Gap of a valence-bond solid of spins 3/2, 1 and 2

An infinite chain repeats the sites A, B, C, D, E, of spins 3/2, 1, 3/2, 2, 2. H = Σhᵢ has P(5/2) on AB, 4P(5/2) on BC, P(5/2) + P(7/2) on CD, 2P(3) + 2P(4) on DE and P(5/2) + P(7/2) on EA, where P(J) projects two neighbours on total spin J. Bound the bulk gap Δ.

All bounds are rounded outwards (lower ones down, upper ones up). The percentage width comes from the printed bounds, as does the percentage after “at least”, which is rounded down.

The ground state Ω has n = 1, 1, 2, 2, 2 spin-½ singlets on AB, BC, CD, DE, EA, which caps J at 3/2, 3/2, 3/2, 2, 3/2, and is unique by the AKLT argument. With x = Sᵢ·Sᵢ₊₁:
AB: J = 1/2, 3/2, 5/2 has x = −5/2, −1, 3/2, so h = (2x + 5)(x + 1)/20
BC: J = 1/2, 3/2, 5/2 has x = −5/2, −1, 3/2, so h = (2x + 5)(x + 1)/5
CD, EA: J = 1/2, 3/2, 5/2, 7/2 has x = −9/2, −3, −1/2, 3, so h = −(2x + 9)(x + 3)(x − 4)/90
DE: J = 0, 1, 2, 3, 4 has x = −6, −5, −3, 0, 4, so h = −(x + 6)(x + 5)(x + 3)(3x − 14)/630

Upper bounds. The single mode ΣuᵢSᵢᶻΩ is orthogonal to Ω. Sᵢᶻ raises a bond's total spin J by at most 1, so the bond costs K|uᵢ − uᵢ₊₁|², with K the product of the top J's probability, the mean squared matrix element and the first penalty. Correlations are ⟨SᵢᶻSⱼᶻ⟩ = (Sᵢ+1)(Sⱼ+1)/3 times −n/(n+2) for each bond between.
bond | J: probability | squared element | K | −n/(n+2)
AB | 1/2: 4/9, 3/2: 5/9 | 3/2 → 5/2: 3/10 | 1/6 | −1/3
BC | 1/2: 4/9, 3/2: 5/9 | 3/2 → 5/2: 3/10 | 2/3 | −1/3
CD | 1/2: 1/2, 3/2: 1/2 | 3/2 → 5/2: 7/10 | 7/20 | −1/2
DE | 0: 1/5, 1: 9/20, 2: 7/20 | 2 → 3: 4/5 | 14/25 | −1/2
EA | 1/2: 1/2, 3/2: 1/2 | 3/2 → 5/2: 7/10 | 7/20 | −1/2
For uᵢ = (−1)ⁱ a cell has energy 628/75 and squared norm 5264/213, so Δ ≤ 0.339. Multiplying uᵢ by 5, 0, 1, 3, 0 on A, B, C, D, E changes these to 7267/300 and 6322/71, so Δ ≤ 0.273. Optimizing a plane wave that alters Ω's matrix-product tensors on 1, 2, 3 sites (21, 79, 273 parameters, 0.4 s) gives Δ ≤ 0.272, 0.233, 0.230 at a phase per cell of π. On 2 sites, waves with Sᶻ = 0, 1, 2 give 0.233, 0.233, 0.622.

On three sites the penalized spins of the two bonds overlap by 6j symbols. The lowest sectors of h₁ + h₂ with several states in which both bonds can be penalized:
sites | total spin | bond spins | overlaps | least nonzero level
ABC | 1 | 5/2 × 5/2 | [[1/10]] | 25E² − 125E + 99 = 0, E = (25 − √229)/10
ABC | 2 | 5/2 × 5/2 | [[3/10]] | 25E² − 125E + 91 = 0, E = (25 − 3√29)/10
ABC | 3 | 5/2 × 5/2 | [[3/5]] | 25E² − 125E + 64 = 0, E = (25 − 3√41)/10
BCD | 3/2 | 5/2 × 5/2 | [[3/10]] | 25E² − 125E + 91 = 0, E = (25 − 3√29)/10
BCD | 5/2 | 5/2 × 5/2,7/2 | [[6√14/35,1/√35]] | (E − 1)(25E² − 125E + 56) = 0, E = (25 − √401)/10
BCD | 7/2 | 5/2 × 5/2,7/2 | [[3√105/35,2√70/35]] | 1
CDE | 3/2 | 5/2,7/2 × 3 | [[3√21/35], [√7/35]] | (E − 1)(25E² − 75E + 42) = 0, E = (15 − √57)/10
CDE | 5/2 | 5/2,7/2 × 3,4 | [[13√14/70,3√30/70], [3√42/70,√10/70]] | 875E⁴ − 5250E³ + 10295E² − 7260E + 1344 = 0, E = 0.2832
CDE | 7/2 | 5/2,7/2 × 3,4 | [[2√105/35,4/7], [√70/14,√6/14]] | (E − 3)(35E² − 105E + 66) = 0, E = 0.8964
EAB | 3/2 | 5/2 × 5/2 | [[3/10]] | 7/10
EAB | 5/2 | 5/2,7/2 × 5/2 | [[6√14/35], [1/√35]] | (E − 1)(25E² − 50E + 14) = 0, E = (5 − √11)/5
EAB | 7/2 | 5/2,7/2 × 5/2 | [[3√105/35], [2√70/35]] | 1
DEA has the same least levels as CDE.
Over all sectors, listed or not, the nonzero levels are at least 0.579 on ABC; 0.4975 on BCD; 0.2832 on CDE and DEA; 0.3366 on EAB. As H² ≥ Σ(hᵢ + hᵢ₊₁)² − Σhᵢ², and h² is at most its largest weight times h, H² ≥ γH holds with γ, set by BC, equal to 0.579 + 0.4975 − 4, which is not positive.

Lower bounds. Let εₘ be the least nonzero level of m consecutive terms with open ends. Terms more than 1 apart commute, so their products are ≥ 0, and ‖h‖ ≤ 4. Squaring the block and adding its translates, as Knabe did, then gives Δ ≥ (mεₘ − 4)/(m − 1), which no length below makes positive. More flexibly, a semidefinite program makes Σᵢⱼhᵢhⱼ/(m − |i − j|) − γΣhᵢ/m + Y⊗1 − 1⊗Y ≥ 0 on the block, where Y acts on the excited states of m − 1 terms, within each total spin. Over all translates Y cancels and only distant products are missing, so H² ≥ γH and Δ ≥ γ.
m | largest matrix | εₘ ≥ | its total spin and sites | unknowns in Y | γ | seconds
2 | 4 | 0.2832 | 5/2, CDE | 8 | fails (≈ −0.56) | 0.07
3 | 13 | 0.2684 | 3/2, DEAB | 92 | 0.123 | 0.3
4 | 36 | 0.2413 | 2, CDEAB | 1012 | 0.216 | 1
5 | 147 | 0.2450 | 1/2, CDEABC | – | not run | 0.3

What mattered at m = 4. Each version of that inequality is limited by a worst block state (uncertified), whose products at distance 0, 1, … add up to about the best γ, in units of its energy. With Y = 0 it has 4, 36, 31, 29% of its energy on successive terms, whereas Y forces equal shares, on average over where the block starts.
version | % of its energy in the leading parts of h | products by distance | γ
Y = 0 | CD(5/2): 35, DE(3): 30, EA(5/2): 27, BC(5/2): 4, the rest: 4 | 1.421, −1.654, 0.201, 0.003 | none
no products beyond distance 1 | CD(5/2): 29, EA(5/2): 28, DE(3): 22, AB(5/2): 10, the rest: 11 | 1.367, −1.463 | none
full | EA(5/2): 33, CD(5/2): 27, DE(3): 20, AB(5/2): 14, the rest: 6 | 1.297, −1.229, 0.144, 0.005 | 0.216

So 0.216 ≤ Δ ≤ 0.230, a width of 6.1% of the upper bound. The bound from the best explicit u above is too high by at least 18%.